Masses 1, 5 and 10 with charges 3, 3 and 1 in a 3D trap, at coupling 0.2

In the 3D continuum (ħ = 1), with no exchange symmetry imposed,
H = p₁²/2 + p₂²/10 + p₃²/20 + 3r₁²/2 + 3r₂²/2 + r₃²/2 + 1.8/r₁₂ + 0.6/r₁₃ + 0.6/r₂₃.
Bound the lowest energy E.

Final and intermediate bounds are rounded outwards (lower ones down, upper ones up), with their coefficients rounded in the safe direction. Gaps come from the printed bounds.

1. No repulsion. Dropping the positive repulsion leaves independent oscillators, so E ≥ (3/2)(√3 + √15/5 + √10/10) ≥ 4.234.

2. Tangents. By convexity in r², g/r ≥ 3g/(2d) − gr²/(2d³):
d = 1.4: 1.8/r₁₂ ≥ 1.9285 − 0.656r₁₂²/2
d = 1.4: 0.6/r₁₃ ≥ 0.6428 − 0.219r₁₃²/2
d = 1.2: 0.6/r₂₃ ≥ 0.75 − 0.348r₂₃²/2
The potential is then at least 3.3213 + Σ Kᵢⱼrᵢ·rⱼ/2, with K = [2.125, 0.656, 0.219; 0.656, 1.996, 0.348; 0.219, 0.348, 0.433].

3. A sum of squares. For symmetric B and the mass matrix M, Σ ‖(∇ⱼ + (Br)ⱼ)ψ‖²/(2mⱼ) ≥ 0 says that the kinetic energy plus r·BM⁻¹Br/2 is at least (3/2)Σ Bᵢᵢ/mᵢ. B = [1.44, 0.32, 0.12; 0.32, 3.05, 0.39; 0.12, 0.39, 1.93] leaves
K − BM⁻¹B = [0.02948, −0.00468, −0.00192; −0.00468, 0.01789, −0.00357; −0.00192, −0.00357, 0.01569],
which is diagonally dominant, hence nonnegative. Dropping it, E ≥ 3.3213 + (3/2)(1.44 + 3.05/5 + 1.93/10) ≥ 6.685.

4. A Gaussian trial state. In exp(−r·Cr/20), ⟨pᵢ²⟩ = 0.15Cᵢᵢ, and each Cartesian component has the covariance 5C⁻¹. A component of rᵢⱼ has the variance σ² = 5(C⁻¹ᵢᵢ + C⁻¹ⱼⱼ − 2C⁻¹ᵢⱼ), and ⟨1/rᵢⱼ⟩ = √(2/π)/σ. Take C = [14, 4, 1; 4, 28, 4; 1, 4, 18], whose leading minors are 14, 376, 6548, with C⁻¹ = [488, −68, −12; −68, 251, −52; −12, −52, 376]/6548.
Kinetic energy: 0.075(14 + 28/5 + 18/10) = 1.605
Trap: (15/2)(3·488 + 3·251 + 376)/6548 ≤ 2.9700
Repulsion: √(2619.2/π)·(1.8/√875 + 0.6/√888 + 0.6/√731) ≤ 2.9792
So E ≤ 1.605 + 2.9700 + 2.9792 ≤ 7.555.

Result: 6.685 ≤ E ≤ 7.555. The gap is 26.2% of the trial energy's rise above step 1, 3.321.

Second case. With no exchange symmetry imposed,
H = p₁²/2 + p₂²/10 + p₃²/20 + 3r₁²/2 + 3r₂²/2 + r₃²/2 + 9/r₁₂ + 3/r₁₃ + 3/r₂₃.

1. No repulsion. Dropping the positive repulsion leaves independent oscillators, so E ≥ (3/2)(√3 + √15/5 + √10/10) ≥ 4.23.

2. Tangents. By convexity in r², g/r ≥ 3g/(2d) − gr²/(2d³):
d = 2: 9/r₁₂ ≥ 6.75 − 1.125r₁₂²/2
d = 2.01: 3/r₁₃ ≥ 2.238 − 0.370r₁₃²/2
d = 2: 3/r₂₃ ≥ 2.25 − 0.375r₂₃²/2
The potential is then at least 11.238 + Σ Kᵢⱼrᵢ·rⱼ/2, with K = [1.505, 1.125, 0.37; 1.125, 1.5, 0.375; 0.37, 0.375, 0.255].

3. A sum of squares. B = [1.18, 0.68, 0.25; 0.68, 2.25, 0.36; 0.25, 0.36, 1.26] leaves
K − BM⁻¹B = [0.01387, 0.0076, −0.00546; 0.0076, 0.01214, −0.00236; −0.00546, −0.00236, 0.00782],
which is diagonally dominant, hence nonnegative. Dropping it, E ≥ 11.238 + (3/2)(1.18 + 2.25/5 + 1.26/10) ≥ 13.87.

4. A Gaussian trial state. Take C = [11, 8, 2; 8, 18, 5; 2, 5, 12], whose leading minors are 11, 134, 1421, with C⁻¹ = [191, −86, 4; −86, 128, −39; 4, −39, 134]/1421.
Kinetic energy: 0.075(11 + 18/5 + 12/10) = 1.185
Trap: (15/2)(3·191 + 3·128 + 134)/1421 ≤ 5.759
Repulsion: √(568.4/π)·(9/√491 + 3/√317 + 3/√340) ≤ 9.919
So E ≤ 1.185 + 5.759 + 9.919 ≤ 16.87.

Result: 13.87 ≤ E ≤ 16.87. The gap is 23.7% of the trial energy's rise above step 1, 12.64.